Keeping one direction of a positive remainder for a quadratic-plus-sextic potential on the line

(a) A particle on the line has H = −d²/dx² + V with V = x⁶/4 + x²/2 (ħ²/2m = 1). E₀ is its lowest energy. Compare V with a solvable potential, then improve that bound by the Cauchy–Schwarz inequality.
(b) As in (a), with V = 2x⁶ + x²/2.
(c) As in (a), with V = 9x⁶ + x²/2.

Bounds are rounded outwards (lower ones down, upper ones up). Percentages come from the rounded numbers as printed.

(a) The ground state has no node, so work among even states. By symmetry all formulas are written for x > 0.

With the harmonic potential V₀ = 9x²/4, H₀ has levels eₙ = (3/2)(4n + 1). It has φ = e^(−3x²/4) at energy e₀ = 3/2 and a gap Δ = 6 above it. The remainder P = V − V₀ + 9/5 is nonnegative,
  V − V₀ + 9/5 = x⁶/4 − 7x²/4 + 9/5 = (x² − 3/2)²(x²/4 + 67/96) + (5/96)(x² − 21/10)² ≥ 0
and dropping it gives E₀ ≥ 3/2 − 9/5 = −3/10.

Keep instead P ≥ |Pφ⟩⟨Pφ|/⟨P⟩ and H₀ ≥ e₀ + Δ(1 − |φ⟩⟨φ|). Their sum exceeds e₀ by at least the lower eigenvalue δ of a 2 × 2 matrix on the span of φ and Pφ, with trace Δ + ⟨P²⟩/⟨P⟩ and determinant Δ⟨P⟩. Averaging over the normalized φ², ⟨xⁿ⁺²⟩/⟨xⁿ⟩ = (n + 1)/3, so ⟨x²⟩ = 1/3, ⟨x⁴⟩ = 1/3, ⟨x⁶⟩ = 5/9, ⟨x⁸⟩ = 35/27 and ⟨x¹²⟩ = 385/27. Then
  ⟨P⟩ = ⟨x⁶/4 − 7x²/4 + 9/5⟩ = 5/36 − 7/12 + 9/5 = 61/45
  ⟨P²⟩ = ⟨x¹²/16 − 7x⁸/8 + 9x⁶/10 + 49x⁴/16 − 63x²/10 + 81/25⟩ = 385/432 − 245/216 + 1/2 + 49/48 − 21/10 + 81/25 = 544/225
  trace = 6 + (544/225)/(61/45) = 2374/305 and determinant = 122/15
so E₀ ≥ −3/10 + δ = −3/10 + 1187/305 − √((1187/305)² − 122/15) > 0.9436. From above, φ itself gives E₀ ≤ −3/10 + 61/45 = 19/18 < 1.0556.

Take ψ = (1 + 3x²/4)φ with φ = e^(−9x²/8), so that ψ′/φ = −27x³/16 − 3x/4. Averaging over the normalized φ², ⟨xⁿ⁺²⟩/⟨xⁿ⟩ = 2(n + 1)/9, so ⟨x²⟩ = 2/9, ⟨x⁴⟩ = 4/27, ⟨x⁶⟩ = 40/243, ⟨x⁸⟩ = 560/2187 and ⟨x¹⁰⟩ = 1120/2187. Then
  norm = ⟨9x⁴/16 + 3x²/2 + 1⟩ = 1/12 + 1/3 + 1 = 17/12
  kinetic = ⟨729x⁶/256 + 81x⁴/32 + 9x²/16⟩ = 15/32 + 3/8 + 1/8 = 31/32
  potential = ⟨9x¹⁰/64 + 3x⁸/8 + 17x⁶/32 + 3x⁴/4 + x²/2⟩ = 35/486 + 70/729 + 85/972 + 1/9 + 1/9 = 1393/2916
and E₀ ≤ (31/32 + 1393/2916)/(17/12) = 33743/33048 < 1.0211.

So 0.9436 ≤ E₀ ≤ 1.0211, a gap of 7.6% of the zero-point energy. Numerically (uncertified) E₀ ≈ 1.01514. On the same scale the lower bounds −0.3000 and 0.9436 miss it by 130% and 7.0%, and the upper bounds 1.0556 and 1.0211 by 4.0% and 0.59%. The projection recovers 95% of what dropping P lost.

(b) With the harmonic potential V₀ = 9x², H₀ has levels eₙ = 3(4n + 1). It has φ = e^(−3x²/2) at energy e₀ = 3 and a gap Δ = 12 above it. The remainder P = V − V₀ + 27/4 is nonnegative,
  V − V₀ + 27/4 = 2x⁶ − 17x²/2 + 27/4 = (x² − 7/6)²(2x² + 5/3) + 3(x² − 11/9)² ≥ 0
and dropping it gives E₀ ≥ 3 − 27/4 = −15/4.

Averaging over the normalized φ², ⟨xⁿ⁺²⟩/⟨xⁿ⟩ = (n + 1)/6, so ⟨x²⟩ = 1/6, ⟨x⁴⟩ = 1/12, ⟨x⁶⟩ = 5/72, ⟨x⁸⟩ = 35/432 and ⟨x¹²⟩ = 385/1728. Then
  ⟨P⟩ = ⟨2x⁶ − 17x²/2 + 27/4⟩ = 5/36 − 17/12 + 27/4 = 197/36
  ⟨P²⟩ = ⟨4x¹² − 34x⁸ + 27x⁶ + 289x⁴/4 − 459x²/4 + 729/16⟩ = 385/432 − 595/216 + 15/8 + 289/48 − 153/8 + 729/16 = 14027/432
  trace = 12 + (14027/432)/(197/36) = 42395/2364 and determinant = 197/3
so E₀ ≥ −15/4 + δ = −15/4 + 42395/4728 − √((42395/4728)² − 197/3) > 1.377. From above, φ itself gives E₀ ≤ −15/4 + 197/36 = 31/18 < 1.723.

Take ψ = (1 + x²)φ with φ = e^(−7x²/4), so that ψ′/φ = −7x³/2 − 3x/2. Averaging over the normalized φ², ⟨xⁿ⁺²⟩/⟨xⁿ⟩ = (n + 1)/7, so ⟨x²⟩ = 1/7, ⟨x⁴⟩ = 3/49, ⟨x⁶⟩ = 15/343, ⟨x⁸⟩ = 15/343 and ⟨x¹⁰⟩ = 135/2401. Then
  norm = ⟨x⁴ + 2x² + 1⟩ = 3/49 + 2/7 + 1 = 66/49
  kinetic = ⟨49x⁶/4 + 21x⁴/2 + 9x²/4⟩ = 15/28 + 9/14 + 9/28 = 3/2
  potential = ⟨2x¹⁰ + 4x⁸ + 5x⁶/2 + x⁴ + x²/2⟩ = 270/2401 + 60/343 + 75/686 + 3/49 + 1/14 = 1271/2401
and E₀ ≤ (3/2 + 1271/2401)/(66/49) = 9745/6468 < 1.507.

So 1.377 ≤ E₀ ≤ 1.507, a gap of 8.7% of the zero-point energy. Numerically (uncertified) E₀ ≈ 1.4882. On the same scale the lower bounds −3.750 and 1.377 miss it by 352% and 7.5%, and the upper bounds 1.723 and 1.507 by 16% and 1.3%. The projection recovers 98% of what dropping P lost.

(c) With the harmonic potential V₀ = 81x²/4, H₀ has levels eₙ = (9/2)(4n + 1). It has φ = e^(−9x²/4) at energy e₀ = 9/2 and a gap Δ = 18 above it. The remainder P = V − V₀ + 34/3 is nonnegative,
  V − V₀ + 34/3 = 9x⁶ − 79x²/4 + 34/3 = (x² − 5/6)²(9x² + 12) + 3(x² − 1)² ≥ 0
and dropping it gives E₀ ≥ 9/2 − 34/3 = −41/6.

Averaging over the normalized φ², ⟨xⁿ⁺²⟩/⟨xⁿ⟩ = (n + 1)/9, so ⟨x²⟩ = 1/9, ⟨x⁴⟩ = 1/27, ⟨x⁶⟩ = 5/243, ⟨x⁸⟩ = 35/2187 and ⟨x¹²⟩ = 385/19683. Then
  ⟨P⟩ = ⟨9x⁶ − 79x²/4 + 34/3⟩ = 5/27 − 79/36 + 34/3 = 1007/108
  ⟨P²⟩ = ⟨81x¹² − 711x⁸/2 + 204x⁶ + 6241x⁴/16 − 1343x²/3 + 1156/9⟩ = 385/243 − 2765/486 + 340/81 + 6241/432 − 1343/27 + 1156/9 = 13427/144
  trace = 18 + (13427/144)/(1007/108) = 112785/4028 and determinant = 1007/6
so E₀ ≥ −41/6 + δ = −41/6 + 112785/8056 − √((112785/8056)² − 1007/6) > 1.859. From above, φ itself gives E₀ ≤ −41/6 + 1007/108 = 269/108 < 2.491.

Take ψ = (1 + 3x²)φ with φ = e^(−3x²), so that ψ′/φ = −18x³. Averaging over the normalized φ², ⟨xⁿ⁺²⟩/⟨xⁿ⟩ = (n + 1)/12, so ⟨x²⟩ = 1/12, ⟨x⁴⟩ = 1/48, ⟨x⁶⟩ = 5/576, ⟨x⁸⟩ = 35/6912 and ⟨x¹⁰⟩ = 35/9216. Then
  norm = ⟨9x⁴ + 6x² + 1⟩ = 3/16 + 1/2 + 1 = 27/16
  kinetic = ⟨324x⁶⟩ = 45/16
  potential = ⟨81x¹⁰ + 54x⁸ + 27x⁶/2 + 3x⁴ + x²/2⟩ = 315/1024 + 35/128 + 15/128 + 1/16 + 1/24 = 2465/3072
and E₀ ≤ (45/16 + 2465/3072)/(27/16) = 11105/5184 < 2.143.

So 1.859 ≤ E₀ ≤ 2.143, a gap of 14% of the zero-point energy. Numerically (uncertified) E₀ ≈ 2.0709. On the same scale the lower bounds −6.834 and 1.859 miss it by 430% and 10%, and the upper bounds 2.491 and 2.143 by 20% and 3.5%. The projection recovers 98% of what dropping P lost.